Foreseeing from small pieces where a 2-RDM bound needs help: 10 electrons in 8 orbitals of acrylamide

Acrylamide (C₃H₅NO, SMILES C=CC(N)=O, with its heavy atoms numbered from the left). It lies in the xy plane. Bond lengths in Å: C1–C2 1.32; C3–O 1.21; C2–H8 1.08. We keep 10 electrons in 8 localized RHF/6-31G* orbitals, and freeze the other 28. Filled in the mean field: 1 = sp(O), 2 = σ(C2–H8), 3 = πz(C3–O), 4 = p(O), 5 = πz(C1–C2). Empty: 6 = πz*(C1–C2), 7 = πz*(C3–O), 8 = σ*(C2–H8).

H = Σ h_pq E_pq + ½ Σ (pq|rs)(E_pq E_rs − δ_qr E_ps), where E_pq = a_p†a_q + b_p†b_q, and a and b annihilate up and down electrons. Our bounds are for this finite model, defined by these rounded integrals, with h_pq = h_qp, (pq|rs) = (qp|rs) = (rs|pq) and all others zero. Repulsion integrals under 8 were replaced by their mean field. All energies are in millihartree.
h11 = −4827, h22 = −3221, h33 = −4279, h44 = −4461, h55 = −2831, h66 = −2484, h77 = −3223, h88 = −2330, h12 = −3, h14 = 20, h18 = 8, h24 = −8, h28 = −288, h35 = −52, h36 = −127, h37 = 562, h48 = 75, h56 = 316, h57 = −76, h67 = 38
(11|11) = 871, (11|22) = 163, (11|33) = 615, (11|44) = 696, (11|55) = 189, (11|66) = 183, (11|77) = 427, (11|88) = 167, (22|22) = 701, (22|33) = 194, (22|44) = 184, (22|55) = 377, (22|66) = 385, (22|77) = 247, (22|88) = 650, (33|33) = 623, (33|44) = 605, (33|55) = 220, (33|66) = 211, (33|77) = 483, (33|88) = 198, (44|44) = 733, (44|55) = 210, (44|66) = 203, (44|77) = 443, (44|88) = 189, (55|55) = 448, (55|66) = 459, (55|77) = 257, (55|88) = 380, (66|66) = 502, (66|77) = 245, (66|88) = 389, (77|77) = 531, (77|88) = 248, (88|88) = 655
(13|13) = 74, (14|14) = 100, (17|17) = 38, (25|25) = 18, (26|26) = 23, (28|28) = 158, (34|34) = 29, (37|37) = 123, (47|47) = 10, (56|56) = 132, (57|57) = 16, (58|58) = 13, (68|68) = 17
(11|18) = −8, (11|28) = 21, (11|36) = 29, (11|37) = −183, (11|48) = −23, (11|56) = −11, (11|57) = 26, (11|67) = −13, (22|24) = −8, (22|37) = 33, (22|48) = 13, (22|56) = −111, (22|57) = −30, (22|67) = 34, (33|28) = 27, (33|35) = 12, (33|36) = 28, (33|37) = −109, (33|48) = −16, (33|56) = −21, (33|57) = 36, (33|67) = −8, (44|28) = 25, (44|36) = 27, (44|37) = −138, (44|48) = −22, (44|56) = −16, (44|57) = 28, (44|67) = −10, (55|14) = −10, (55|28) = 78, (55|35) = −10, (55|36) = −12, (55|37) = 29, (55|56) = −16, (55|57) = −33, (55|67) = 18, (66|14) = −10, (66|28) = 85, (66|35) = −14, (66|36) = −17, (66|37) = 25, (66|56) = 10, (66|57) = −38, (66|67) = 16, (77|28) = 37, (77|35) = 23, (77|36) = 17, (77|37) = 27, (77|56) = −45, (77|57) = 46, (88|24) = −8, (88|37) = 32, (88|48) = 12, (88|56) = −109, (88|57) = −31, (88|67) = 34
(13|17) = −50, (25|26) = −20, (25|58) = 13, (25|68) = −15, (26|58) = −14, (26|68) = 18, (28|56) = −37, (28|57) = −11, (28|67) = 12, (34|47) = −14, (35|37) = 11, (35|56) = −10, (36|37) = −9, (36|56) = −11, (37|48) = 8, (37|56) = −12, (37|57) = 9, (37|67) = 9, (56|67) = −23, (58|68) = −14

We want to raise a lower bound on the energy E of the lowest singlet. In a large molecule, trying every condition would be too slow. Can small pieces of it, as in the method of increments, tell us which to add? The variational 2-RDM (two-electron reduced density matrix) lower bound, or bootstrap, is a semidefinite program. Its unknowns are the one- and two-body moments (expectation values), and it minimizes ⟨H⟩ under conditions that the true state meets. The moments that it finds, the minimizer, need not be those of any state. They can be taken real, and averaged over spin rotations and the changes of orbitals' signs that leave H unchanged. We start with the sum rules ⟨N⟩ = 10, ⟨E_pq N⟩ = 10⟨E_pq⟩ and ⟨S²⟩ = 0, and with ⟨O†O⟩ ≥ 0 for every O that removes two electrons (the P condition), adds two (Q) or moves one (G). At each step we try several further conditions, and keep the cheapest that gains at least two thirds as much as the best.

For orbital 1, say, α1 = a1†a1, β1 = b1†b1, α1′ = 1 − α1, n1 = E11, m1 = 2 − n1, S1 is its spin, and z1, s1 and d1 project on zero, single and double occupation. A configuration lists the number of electrons in each orbital. The upper bound comes from a trial state, here the lowest singlet eigenvector, at −22552.090. Its main configurations, with their weights rounded down, are 22222000 93.3%, 22220200 3.4%, 22022020 1.4%, 20222002 0.68%, 22122010 0.25%, 21221101 0.17%. Numbers are computed in floating point unless they are called proved. Proved bounds are rounded outwards. Unproved energies and gains can be off by 1 in their last digit, as we round them so that they add up. Working uses the printed numbers, an expectation value given without working uses the unrounded moments, and a 0 may be a small number rounded.

We group each empty orbital with the filled one with which it has the largest exchange integral (pq|pq), which gives {1}, {2,8}, {3,7}, {4} and {5,6}. A piece is a few of these groups, with the other orbitals frozen at their mean-field occupations. P, Q and G are exact for two electrons or two holes, so the error starts with pairs of groups. We compare them with the lowest singlet of each such piece that has two to four empty orbitals.
piece | filled orbitals | largest integral that excites both | gap
{2,3,7,8} | σ(C2–H8) and πz(C3–O) | none | 0.084
{2,5,6,8} | σ(C2–H8) and πz(C1–C2) | (28|56) = −37 | 1.472
{3,5,6,7} | πz(C3–O) and πz(C1–C2) | (37|56) = −12 | 0.560
If these errors simply added, the whole bound's would be 2.116.

Step 1. P, Q and G give −22554.930, which leaves a gap of 2.840. We show a few of the moments, rounded, in units of 10⁻⁴. We mostly pick ones that differ a lot from the trial state's, or that a test below depends on.
moment | meaning | trial state | minimizer
d8 | σ*(C2–H8) doubly occupied | 74 | 88
z2 | σ(C2–H8) empty | 75 | 89
m2n7 | holes in σ(C2–H8) times electrons in πz*(C3–O) | 8 | 171
n7n8 | electrons in πz*(C3–O) times electrons in σ*(C2–H8) | 9 | 189
S5·S8 | spin correlation of πz(C1–C2) and σ*(C2–H8) | 3 | 7
E82² | a pair from σ(C2–H8) to σ*(C2–H8) | −1704 | −1806
E52E86 | electrons from σ(C2–H8) to πz(C1–C2) and from πz*(C1–C2) to σ*(C2–H8) | 221 | 294
Against the trial state, the minimizer changes the terms of H that move no electrons by +4.20. Among the others, it saves most on moving a pair from σ(C2–H8) to σ*(C2–H8) (−1.61), then two electrons from σ(C2–H8) and πz(C1–C2) to πz*(C1–C2) and σ*(C2–H8) (−0.81), then a pair from πz(C1–C2) to πz*(C1–C2) (−0.76).
With K = n6 + n7 + n8 electrons excited, ⟨K(K − 1)⟩/⟨K⟩ would be 1 for double excitations alone. It is 1.04 in the trial state and 1.50 in the minimizer, whose excitations come in larger bunches.

To find the numbered tests, we scan thousands of simple inequalities at the minimizer, and pick a few that it breaks, favouring short ones with a large estimated gain.

Erdahl's T2 condition is ⟨O†O + OO†⟩ ≥ 0 for any sum O of products of a creator followed by two annihilators. The three-body terms cancel.
(1) This tests the amplitude for moving two electrons from σ(C2–H8) and πz*(C1–C2) to πz(C1–C2) and σ*(C2–H8) with the T2 operators u = b2†a2a8, v = b2†a5a6 and w = b5†a2a6, writing (u,v) for ⟨u†v + vu†⟩.
(u,u) = ⟨α2β2′α8 + α2′β2α8′⟩ = ⟨½ m2 − z2 + ⅔ S2·S8⟩ = ½(185) − 89 + ⅔(−4) ≈ 0.8
(v,v) = ⟨β2′α5α6 + β2α5′α6′⟩ = ⟨½ m5 − ¼ m2m5 + ¼ m2n6 − ¼ m5n6 + ⅓ S2·S5 + ⅓ S2·S6 + ⅓ S5·S6⟩ = ½(798) − ¼(105) + ¼(104) − ¼(1565) + ⅓(−4) + ⅓(5) + ⅓(−9) ≈ 4.8
(w,w) = ⟨α2β5′α6 + α2′β5α6′⟩ = ⟨½ m2 − ¼ m2m5 − ¼ m2n6 + ¼ m5n6 + ⅓ S2·S5 + ⅓ S2·S6 + ⅓ S5·S6⟩ = ½(185) − ¼(105) − ¼(104) + ¼(1565) + ⅓(−4) + ⅓(5) + ⅓(−9) ≈ 429
(u,v) = ⟨a2†a8†a6a5⟩ = ⟨⅙ E25E86 − ⅙ E85E26⟩ = ⅙(11) − ⅙(6) ≈ 0.8
(u,w) = ⟨−a8†b5†b2a6⟩ = ⟨−⅓ E52E86 − ⅙ E82E56⟩ = −⅓(294) − ⅙(−161) ≈ −71
(v,w) = ⟨−a5†b5†b2a2⟩ = ⟨−½ E52²⟩ = −½(84) = −42
For O = 6u + 2v + w, (O,O) = 36(0.8) + 4(4.8) + 429 + 24(0.8) + 12(−71) + 4(−42) ≈ −524, which is impossible. The trial state gives 77.

(2) The spin of πz(C1–C2) can couple to σ*(C2–H8) only while that holds one electron, and S5·S8 is −¾ in a singlet and ¼ in a triplet. So S5·S8 ≤ ¼ s8.
⟨¼ s8 − S5·S8⟩ = ¼(8) − 7 = −5, which is impossible. The trial state gives 2.4.

T1 is like T2, but for products of three annihilators. Braces limit O to some orbitals. Doublet or quartet limits O to that spin. We can ask that a few orbitals have a positive reduced density matrix, with only the electron numbers and spins that the other orbitals can complete. Its higher moments are new unknowns, shared with any other condition on those orbitals.
A condition's cost is its number of Lagrange multipliers: one for an equation or inequality, and r(r + 1)/2 for each spin block with r rows, which makes 6304 for P, Q and G. Its gain is the rise in the bound when we add it and solve again. Its gain in its piece is defined in the same way, for the piece made of its own orbitals, with the conditions kept so far that lie there.
condition | cost | gain in its piece | gain
T1 on {2,5,6,8} | 220 | 1.432 | 1.285
quartet T2 on {2,3,7,8} | 300 | 0.043 | 0.029
quartet T2 on {3,5,6,7} | 300 | 0.527 | 0.508
density matrix of {2,3,7,8} | 902 | 0.084 | 0.095
density matrix of {2,5,6,8} | 902 | 1.472 | 1.557
density matrix of {3,5,6,7} | 902 | 0.560 | 0.705
We keep T1 on {2,5,6,8}, and the gap falls to 1.555.

Step 2.
moment | meaning | trial state | minimizer
m2m5 | holes in σ(C2–H8) times holes in πz(C1–C2) | 32 | 52
m3n8 | holes in πz(C3–O) times electrons in σ*(C2–H8) | 8 | 236
m5n7 | holes in πz(C1–C2) times electrons in πz*(C3–O) | 51 | 185
n7n8 | electrons in πz*(C3–O) times electrons in σ*(C2–H8) | 9 | 245
E75² | a pair from πz(C1–C2) to πz*(C3–O) | −203 | −586
⟨K(K − 1)⟩/⟨K⟩ is 1.56, against 1.04 in the trial state.

The negative eigenvalues of the whole T1 matrix, over spin orbitals, add up to −810 in those units, with most weight on products of the orbitals 567 (10%), 256 (8%), 338 (8%) and 277 (6%). Those of T2 add up to −4165, led by 7†38 (6%), 3†27 (4%), 7†37 (4%) and 3†56 (3%).

(3) An odd number of electrons in πz(C1–C2), πz*(C1–C2) and πz*(C3–O) leaves a net spin. With Y = m5 − n6 − n7 + 1 and T = S5 + S6 + S7, Y + 2Tz is odd, so its square is at least 1, and averaging over rotations gives 3Y² + 4T² ≥ 3.
⟨Y²⟩ = ⟨1 + 3 m5 − n6 − n7 + 2 z5 + 2 d6 + 2 d7 − 2 m5n6 − 2 m5n7 + 2 n6n7⟩ = 10000 + 3(786) − 810 − 393 + 2(372) + 2(380) + 2(173) − 2(1533) − 2(185) + 2(153) = 9875
⟨T²⟩ = ⟨¾ s5 + ¾ s6 + ¾ s7 + 2 S5·S6 + 2 S5·S7 + 2 S6·S7⟩ = ¾(42) + ¾(49) + ¾(48) + 2(−6) + 2(−3) + 2(−12) ≈ 62
⟨3Y² + 4T² − 3⟩ = 3(9875) + 4(62) − 30000 = −127, which is impossible. The trial state gives 82.

(4) This tests the amplitude for moving a pair from σ(C2–H8) to πz(C1–C2) with the T2 operators u = b5†a2a8 and v = b2†a5a8.
(u,u) = ⟨α2β5′α8 + α2′β5α8′⟩ = ⟨½ m2 − ¼ m2m5 − ¼ m2n8 + ¼ m5n8 + ⅓ S2·S5 + ⅓ S2·S8 + ⅓ S5·S8⟩ = ½(175) − ¼(52) − ¼(321) + ¼(45) + ⅓(−13) + ⅓(−7) + ⅓(4) ≈ 0.2
(v,v) = ⟨β2′α5α8 + β2α5′α8′⟩ = ⟨½ m5 − ¼ m2m5 + ¼ m2n8 − ¼ m5n8 + ⅓ S2·S5 + ⅓ S2·S8 + ⅓ S5·S8⟩ = ½(786) − ¼(52) + ¼(321) − ¼(45) + ⅓(−13) + ⅓(−7) + ⅓(4) ≈ 444
(u,v) = ⟨−a5†b5†b2a2⟩ = ⟨−½ E52²⟩ = −½(74) = −37
For O = 14u + v, (O,O) = 196(0.2) + 444 + 28(−37) ≈ −553, which is impossible. The trial state gives 34.

condition | cost | gain in its piece | gain
T1 on {2,3,7,8} | 220 | 0.043 | 0.019
T1 on {3,5,6,7} | 220 | 0.527 | 0.536
quartet T2 on {2,3,7,8} | 300 | 0.043 | 0.005
quartet T2 on {2,5,6,8} | 300 | 0.000 | 0.111
quartet T2 on {3,5,6,7} | 300 | 0.527 | 0.596
T1 on {2,3,4,7,8} | 875 | 0.025 | 0.027
density matrix of {2,5,6,8} | 902 | 0.040 | 0.272
quartet T2 on {2,3,4,7,8} | 1275 | 0.026 | 0.008
We keep T1 on {3,5,6,7}, and the gap falls to 1.019.

Step 3. The unit is now 10⁻⁵.
moment | meaning | trial state | minimizer
z2 | σ(C2–H8) empty | 747 | 779
m2m3 | holes in σ(C2–H8) times holes in πz(C3–O) | 63 | 2849
m2n7 | holes in σ(C2–H8) times electrons in πz*(C3–O) | 76 | 3008
S2·S5 | spin correlation of σ(C2–H8) and πz(C1–C2) | −120 | −136
E82E65 | electrons from σ(C2–H8) to σ*(C2–H8) and from πz(C1–C2) to πz*(C1–C2) | 5659 | 6111
⟨K(K − 1)⟩/⟨K⟩ is 1.51, against 1.04 in the trial state.

(5) W = 2 S2·S5 + S2·S8 vanishes unless σ(C2–H8) has an unpaired electron. If only orbital 5 has one too, W ≥ −3/2, and if only 8 has, W ≥ −¾. If both have, W is ¾ in the quartet and −¾ ± ½√3 in the doublets. So, rounding down, W ≥ −(13/8) s2.
⟨(13/8) s2 + 2 S2·S5 + S2·S8⟩ = (13/8)(178) + 2(−136) + (−57) ≈ −40, which is impossible. The trial state gives 20.4.

T2′ extends T2 by letting each of its two squares add its own single annihilators, on any of the same orbitals, to O.
From here on, if no candidate gains much, we also try T2′ on one or two pieces of three groups, which we pick by an estimate on the whole molecule.
condition | cost | gain in its piece | gain
quartet T2 on {3,5,6,7} | 300 | 0.000 | 0.187
T1 on {3,4,5,6,7} | 875 | 0.007 | 0.009
density matrix of {2,5,6,8} | 902 | 0.040 | 0.154
T1 on {2,3,5,6,7,8} | 2695 | 0.364 | 0.371
T2′ on {2,3,7,8} | 2928 | 0.084 | 0.027
We keep T1 on {2,3,5,6,7,8}, and the gap falls to 0.648.

Step 4. The unit is now 10⁻⁴.
moment | meaning | trial state | minimizer
m2m3 | holes in σ(C2–H8) times holes in πz(C3–O) | 6 | 141
m2n7 | holes in σ(C2–H8) times electrons in πz*(C3–O) | 8 | 151
n7n8 | electrons in πz*(C3–O) times electrons in σ*(C2–H8) | 9 | 143
E73E84 | electrons from πz(C3–O) to πz*(C3–O) and from p(O) to σ*(C2–H8) | −186 | −330
E82E65 | electrons from σ(C2–H8) to σ*(C2–H8) and from πz(C1–C2) to πz*(C1–C2) | 566 | 604
Against the trial state, the minimizer changes the terms of H that move no electrons by +1.37. Among the others, it saves most on moving two electrons from σ(C2–H8) and πz(C1–C2) to πz*(C1–C2) and σ*(C2–H8) (−0.34), then two electrons from πz(C3–O) and p(O) to πz*(C3–O) and σ*(C2–H8) (−0.23), then an electron from πz(C3–O) to πz*(C3–O) (−0.19).
⟨K(K − 1)⟩/⟨K⟩ is 1.29, against 1.04 in the trial state.

The negative eigenvalues of T1 add up to −36, led by 268 (14%), 468 (13%), 377 (12%) and 337 (8%). Those of T2 add up to −640, led by 7†37 (9%), 3†37 (6%), 8†28 (4%) and 7†77 (4%).

condition | cost | gain in its piece | gain
T1 on {2,3,7,8} | 220 | 0.043 | 0.000
quartet T2 on {3,5,6,7} | 300 | 0.000 | 0.064
quartet T2 on {1,3,5,6,7} | 1275 | 0.040 | 0.071
T2′ on {1,2,5,6,8} | 10455 | 0.037 | 0.005
T2′ on {2,3,5,6,7,8} | 30201 | 0.292 | 0.486
We keep T2′ on {2,3,5,6,7,8}, and the gap falls to 0.162.

At four of the four steps, a condition with the largest gain in its piece also gained most in the whole. But at one of those steps it shared that largest gain with one that did worse in the whole. These four additions cost 33336. Leaving out each addition in turn would lose 0.000, 0.000, 0.004 and 0.486. So T1 on {2,5,6,8}, for one, could now be dropped. For comparison, P, Q and G would leave 0.538 with all of T1 at a cost of 15792, or 0.036 with all of T2′ at a cost of 164856.

For the conditions that we kept, the Lagrange multipliers write H as a constant plus terms with nonnegative expectation values (a sum-of-squares certificate, too long to print). Rounding them and the trial state, checking in exact arithmetic and rounding the result outwards proves −22552.252 ≤ E ≤ −22552.089.
Evaluating the certificate in the trial state shows where the remaining gap is, rounded so as to add up: 0.001 in P, 0.024 in Q, 0.055 in G, 0.004 in T1 on {2,3,5,6,7,8} and 0.078 in T2′ on {2,3,5,6,7,8}. The other conditions have under 0.001 each.